The best shape of cluster for the Kondo lattice model on the square lattice of staggered dimers at n = 1

Spin-½ electrons move on an infinite two-dimensional lattice with sites A and B in each cell. Each site i also has a localized spin ½, labelled i′. Each cell's bonds, with the far end's cell offset in brackets, are of three types:
  α (dimers): A–B, with t = 1
  β (between dimers): B–A(1,0), B–A(0,1), with t = 0.8
  γ (between dimers): B–A(1,1), with t = 0.8
Each site has four bonds.

  H = −Σ_bonds t T_ij + Σ_sites J_K S_i·S_i′,

with T_ij = Σ_σ (c†_iσ c_jσ + h.c.) and S_i the spin at i. Here J_K = 1.5. There is n = 1 electron per site, and e is the ground-state energy per site.

Which of these clusters of four sites gives the highest lower bound on e? Sites are named by position, so B10 is site B of cell (1,0).
  (a) A00 B00 B01 A11
  (b) B00 A01 B01 A12
  (c) A00 B00 A01 A11
  (d) B00 A01 B01 A11

Bounds are rounded outwards (lower ones down, upper ones up), and a tiny safety margin can shift even round values. Gaps come from the printed numbers.

Averaging a ground state over the lattice's symmetries keeps its energy and gives equivalent terms equal means. All sites are equivalent. So if a cluster operator h has the same total coefficient, for each type of term, as one cell of H, then 2e = ⟨h⟩, which is at least the lowest level λ of h over all sectors of particle number and Sᶻ. Particle–hole symmetry makes a chemical potential unnecessary. A cluster's means refer to the lowest state of h, or to a mixture if there are several. A cell has one α bond, two β bonds and one γ bond, so with the sites numbered as listed, equal weights are:
cluster | bonds | shape | weight of a bond (α, β, γ) | of a site
(a) | α 12, β 34, γ 24 | path | 1, 2, 1 | 1/2
(b) | α 23, β 12, γ 34 | path | 1, 2, 1 | 1/2
(c) | α 12, β 23, γ 24 | star | 1, 2, 1 | 1/2
(d) | α 23, β 12 34, γ 14 | 4-ring | 1, 1, 1 | 1/2

Upper bounds come from trial states. Uncorrelated sites, filled at random so as to minimize just the on-site terms, have energy −1.125. A Fermi sea among frozen local spins (hardly any net spin) gives e ≤ −1.4913. Separate strips holding 3/4 of the bonds, in matrix-product states of bond dimension 120, give e ≤ −1.6141. A gap is the distance from a lower bound to −1.6141, relative to the energy −1.125 + 1.6141 = 0.4891 gained over the uncorrelated sites.

N lists the particle numbers in one optimal mixture, with uncertified probabilities.
cluster | equal weights | optimized weights | gap | N | seconds
(a) | −2.8366 | −2.8202 | 247% | 4 | 0.2
(b) | −2.7417 | −2.7037 | 223% | 4 | 0.2
(c) | −2.5651 | −2.2001 | 120% | 2 (0.07), 3 (0.14), 4 (0.58), 5 (0.14), 6 (0.07) | 0.3
(d) | −2.1900 | −2.1838 | 116% | 4 | 0.1

Cluster (d) is best either way. Here a cluster with more bonds always gives the better optimized bound. Reweighting helps (c) most, by 0.3650.

The weights of (a) round to
  h = −T_12 − 1.6 T_34 − 0.8 T_24 + 1.16 S_2·S_2′ + 0.2 S_3·S_3′ + 1.64 S_4·S_4′.
With 0, 1, 2, … electrons the lowest levels are about 0.00, −2.56, −4.15, −5.11, −5.640, −5.11, −4.15, −2.56, 0.00. The proved minimum gives e ≥ −5.6403/2 ≥ −2.8202.

The weights of (c) round to
  h = −T_12 − 1.6 T_23 − 0.8 T_24 + 3 S_2·S_2′.
The levels are about 0.00, −3.46, −4.400, −4.400, −4.400, −4.400, −4.400, −3.46, 0.00. The proved minimum gives e ≥ −4.4001/2 ≥ −2.2001.

For (d), h is the sum over rows of the coefficient times the average of the operators.
operators | equal share | mean at equal shares (uncertified) | optimized coefficient, rounded
S_i·S_i′, total 3:
  S_1·S_1′, S_4·S_4′ | 1/2 | −0.45 | 1.31
  S_2·S_2′, S_3·S_3′ | 1/2 | −0.33 | 1.69
The terms that leave no choice add −T_23 − 1.6(T_12 + T_34)/2 − 0.8 T_14.
The levels are about 0.00, −2.06, −3.58, −4.03, −4.367, −4.03, −3.58, −2.06, 0.00. The proved minimum gives e ≥ −4.3675/2 ≥ −2.1838. Equal weights let ⟨S_2·S_2′⟩ exceed ⟨S_1·S_1′⟩ by 0.12, and the optimum brings both to about −0.39.

The gap 0.5697 of (d) splits among the terms of H by the difference of their uncertified means:
term | coefficient per site | mean in the bound | in the best trial state | part of the gap
T_ij on α bonds | −0.5 | 1.1239 | 0.8873 | 0.1183
T_ij on β bonds | −0.8 | 0.7642 | 0.2701 | 0.3953
T_ij on γ bonds | −0.4 | 1.0734 | 0.5932 | 0.1921
S_i·S_i′ | 1.5 | −0.3874 | −0.4781 | −0.1361
These approximate parts add up to 0.5696.

Two shapes can share H, each adding its own λ. Pairing (d) with (c) gives −2.1523, with (b) −2.1837 and with (a) −2.1837.

Result: −2.1523 ≤ e ≤ −1.6141, a gap of 110%. The lower bound comes from pairing (d) with (c), by a separate certificate that is not shown. The best mean-field energy found, −1.4913, is too high by 0.1228 to 0.6610.

With J_K set to zero, the optimized bounds become (a) −2.7203, (b) −2.6001, (c) −2.0494 and (d) −1.8001, so the lead is unchanged.